Ising model on the cation lattice of the Th₃P₄ structure type, with J₁, J₂, J₄ and J₅

The infinite cation lattice of the Th₃P₄ structure type has sites (1,0,−2), (−2,1,0), (2,3,0), (0,−2,1), (3,0,2), (0,2,3), repeated with periods (4,4,4), (4,−4,4) and (−4,4,4), with metric R² = x² + y² + z². Each site has a spin σ = ±1, and H = Σ J σᵢσⱼ, counting each pair once, with couplings labelled by symmetry class.

class | R² | example | pairs per site
1 | 14 | (−2,1,0) to (0,−2,1) | 4
2 | 20 | (−2,1,0) to (2,3,0) | 2
4 | 46 | (6,1,0) to (0,−2,1) | 4
5 | 48 | (1,0,−2) to (−3,4,2) | 4

Bound the ground-state energy per site, E₀, for (J₁, J₂, J₄, J₅) = (5, 2, 1, −1), (4, 3, 1, 4), (−4, 1, 2, −1) and (−10, 6, 4, 3).

With spatial averages C = ⟨σᵢσⱼ⟩, the energy per site is E = 4J₁C₁ + 2J₂C₂ + 4J₄C₄ + 4J₅C₅. An inequality that holds in every state of a small cluster can be averaged over all the cluster's symmetry images. That makes it a linear constraint on these moments in any configuration, periodic or not. Below, a, b, c, … are the values on a cluster's sites, in order, and brackets give the classes of their pairs. Each step adds a constraint that the last optimum violates, and minimizes E again. The steps were picked from a wider search, with the final certificate known.

For (5, 2, 1, −1), E = 20C₁ + 4C₂ + 4C₄ − 4C₅. Term by term, E ≥ −32 at the moments (C₁, C₂, C₄, C₅) = (−1, −1, −1, 1).
On the equilateral triangle a (1,0,−2), b (−2,1,0), c (0,−2,1) [all pairs in class 1], ⟨(a+b+c)²⟩ = 3 + 6C₁ ≥ 1, as the sum is odd, so L₁ = 1 + 3C₁ ≥ 0. It was −2 at the last optimum; now linear programming gives E ≥ −56/3 at (−1/3, −1, −1, 1).
On the triangle a (6,1,0), b (0,−2,1), c (0,2,3) [bc in class 2; ab, ac in 4], (a+b+c)² ≥ 1 gives L₂ = 1 + C₂ + 2C₄ ≥ 0. It was −2; now E ≥ −44/3 at (−1/3, −1, 0, 1).
On (4,−2,−1), (−2,1,0), (0,2,3) [bc in 1; ab in 4; ac in 5], (b+c−a)² ≥ 1 gives L₃ = 1 + C₁ − C₄ − C₅ ≥ 0. It was −1/3; now E ≥ −40/3 at (−1/3, −1, 0, 2/3).
On (1,0,−2), (−2,1,0), (2,3,0) [ab, ac in 1; bc in 2], (a+b+c)² ≥ 1 gives L₄ = 1 + 2C₁ + C₂ ≥ 0. It was −2/3, but (−1/3, −1/3, −1/3, 1) still reaches −40/3.
On a (6,1,0), b (0,−2,1), c (3,0,2), d (0,2,3), e (6,−1,4) [ac, bc, cd, ce in 1; ae, bd in 2; ab, ad, be, de in 4], ⟨(a+b+c+d+e)²⟩ = 5 + 8C₁ + 4C₂ + 8C₄ ≥ 1, so L₅ = 1 + 2C₁ + C₂ + 2C₄ ≥ 0. It was −2/3; now E ≥ −32/3 at (−1/3, −1/3, 0, 2/3).
The certificate is E + 32/3 = (8/3)L₁ + 4L₃ + 4L₅, in which no term is negative. From above, a search of periodic cells suggests σ = −1 only where x ≡ 1, 2 mod 4 (6-site cell). Per cell 16 of 24, 4 of 12, 16 of 24 and 0 of 24 pairs are antiparallel, and the moments are (−1/3, 1/3, −1/3, 1), so E₀ = −32/3.
Relative to the ordering energy (a uniformly random configuration’s energy minus this one’s), 32/3, the gap went 200%, 75%, 38%, 25%, 25%, 0, and dropping one constraint reopens it to 50% (L₁), 13% (L₃) or 25% (L₅).

For (4, 3, 1, 4), E = 16C₁ + 6C₂ + 4C₄ + 16C₅. With L₁ to L₅, E ≥ −70/3 at (−1/3, −1/3, 0, −1).
On (1,0,−2), (−2,1,0), (−3,4,2) [ab, bc in 1; ac in 5], (a+b+c)² ≥ 1 gives L₆ = 1 + 2C₁ + C₅ ≥ 0. It was −2/3; now E ≥ −22 at (0, −1, 0, −1).
On (−2,1,0), (2,3,0), (−2,−1,4) [ab, ac in 2; bc in 5], (a+b+c)² ≥ 1 gives L₇ = 1 + 2C₂ + C₅ ≥ 0. It was −2; now E ≥ −18 at (0, 0, −1/2, −1).
On the sites of L₃, (a+b+c)² ≥ 1 gives L₈ = 1 + C₁ + C₄ + C₅ ≥ 0. It was −1/2; now E ≥ −16 at (0, 0, 0, −1).
The certificate is E + 16 = 6L₆ + 3L₇ + 4L₈ + 3(1 + C₅). Take σ = −1 only where 2x + z ≡ 0, 5, 7 mod 8 (12-site cell). Per cell 24 of 48, 12 of 24, 24 of 48 and 48 of 48 pairs are antiparallel, which matches the optimum, so E₀ = −16.
Relative to the ordering energy, 16, the gap went 46%, 38%, 13%, 0, and dropping one constraint reopens it to 25% (L₆), 38% (L₇) or 13% (L₈). For general couplings the multipliers are 2J₁ − 2J₄ on L₆, J₂ on L₇, 4J₄ on L₈ and 4J₅ − 2J₁ − J₂ − 2J₄ on (1 + C₅). Varying J₅ alone, the proof holds for J₅ ≥ 13/4.

For (−4, 1, 2, −1), E = −16C₁ + 2C₂ + 8C₄ − 4C₅. With L₁ to L₈, E ≥ −26 at (1, 1, −1, 1).
On (6,1,0), (0,−2,1), (3,0,2) [ac, bc in 1; ab in 4], (a+b−c)² ≥ 1 gives L₉ = 1 − 2C₁ + C₄ ≥ 0. It was −2; now E ≥ −14 at (1, −1, 1, 1).
On the sites of L₄, (b+c−a)² ≥ 1 gives L₁₀ = 1 − 2C₁ + C₂ ≥ 0. It was −2; now E ≥ −38/3 at (1/3, −1/3, −1/3, 1).
On the sites of L₃, (a+b−c)² ≥ 1 gives L₁₁ = 1 − C₁ + C₄ − C₅ ≥ 0. It was −2/3; now E ≥ −10 at (1, 1, 1, 1).
The certificate is E + 10 = 4L₉ + 2L₁₀ + 4L₁₁. Take σ = +1 everywhere. Per cell 0 of 24, 0 of 12, 0 of 24 and 0 of 24 pairs are antiparallel, which matches the optimum, so E₀ = −10.
Relative to the ordering energy, 10, the gap went 160%, 40%, 27%, 0, and dropping one constraint reopens it to 80% (L₉), 40% (L₁₀) or 27% (L₁₁). For general couplings the multipliers are −4J₁ − 4J₂ − 4J₄ on L₉, 2J₂ on L₁₀, 4J₁ + 4J₂ + 8J₄ on L₁₁ and −4J₁ − 4J₂ − 8J₄ − 4J₅ on (1 − C₅). Varying J₂ alone, the proof holds for 0 ≤ J₂ ≤ 1.

For (−10, 6, 4, 3), E = −40C₁ + 12C₂ + 16C₄ + 12C₅. With L₁ to L₁₁, E ≥ −32 at (1/2, 0, 0, −1).
On the sites of L₆, (a−b+c)² ≥ 1 gives L₁₂ = 1 − 2C₁ + C₅ ≥ 0. It was −1; now E ≥ −80/3 at (1/3, −1/3, −1/3, −1/3).
On the sites of L₅, ⟨(a+b−c+d+e)²⟩ = 5 − 8C₁ + 4C₂ + 8C₄ ≥ 1, so L₁₃ = 1 − 2C₁ + C₂ + 2C₄ ≥ 0. It was −2/3; now E ≥ −64/3 at (1/3, −1/3, 0, −1/3).
On a (−2,1,0), b (6,1,0), c (2,3,0), d (0,−2,1), e (3,0,2), f (0,2,3), g (2,−3,4), k (−2,−1,4), l (6,−1,4), add these lines, whose means follow the arrows:
  −(ad + af + ce + de + dk + ef + eg + fk) − 2(be + el) → −12C₁
  2bl + ak + bc + df + gl → 6C₂
  bd + bf + dl + fl → 4C₄
  ag + bg + ck + cl → 4C₅
Over 2⁹ states the least sum is −6, so L₁₄ = 3 − 6C₁ + 3C₂ + 2C₄ + 2C₅ ≥ 0. It was −2/3; now E ≥ −20 at (1/2, 0, 0, 0).
The certificate is E + 20 = 8L₁₂ + 6L₁₃ + 2L₁₄. Take σ = −1 only at (3,0,−6), (4,2,−3), (1,0,−2), (9,0,−2), (4,−2,−1), (−2,−7,0), (2,−5,0), (−2,1,0), (6,1,0), (2,3,0), (−2,9,0), (2,11,0), (0,−10,1), (0,−2,1), (−5,0,2), (3,0,2), (−3,4,2), (5,4,2), (0,2,3), (8,2,3), (−2,−1,4), (4,2,5), (3,0,10), (0,2,11), with periods (12,4,−4), (4,4,12), (−4,12,4) (48-site cell). Per cell 64 of 192, 40 of 96, 120 of 192 and 120 of 192 pairs are antiparallel, and the moments are (1/3, 1/6, −1/4, −1/4), so −20 ≤ E₀ ≤ −55/3. The gap, 8·(1/12) + 2·(1/2) = 5/3, comes from L₁₂ = 1/12 and L₁₄ = 1/2. The search did not close it.
Relative to the ordering energy, 55/3, the gap went 75%, 45%, 16%, 9.1%, and dropping one constraint widens it to 31% (L₁₂), 22% (L₁₃) or 16% (L₁₄). The simpler choice of σ = −1 only at (−1,4,−2), (−2,1,0), (−6,3,0), (2,3,0), (0,−2,1), (3,0,2), (−3,4,2), (5,4,2), (0,2,3), (2,5,4), (4,2,5), (0,2,11), with periods (0,8,0), (8,0,−8), (4,4,12) (24-site cell) has moments (1/4, 0, −1/12, −1/2), so the certificate's nonzero terms are L₁₃ = 1/3 and L₁₄ = 1/3, and it lies 6·(1/3) + 2·(1/3) = 8/3 above the lower bound.

The searches whose results were kept took 0.1 s, with candidate clusters and inequalities already listed.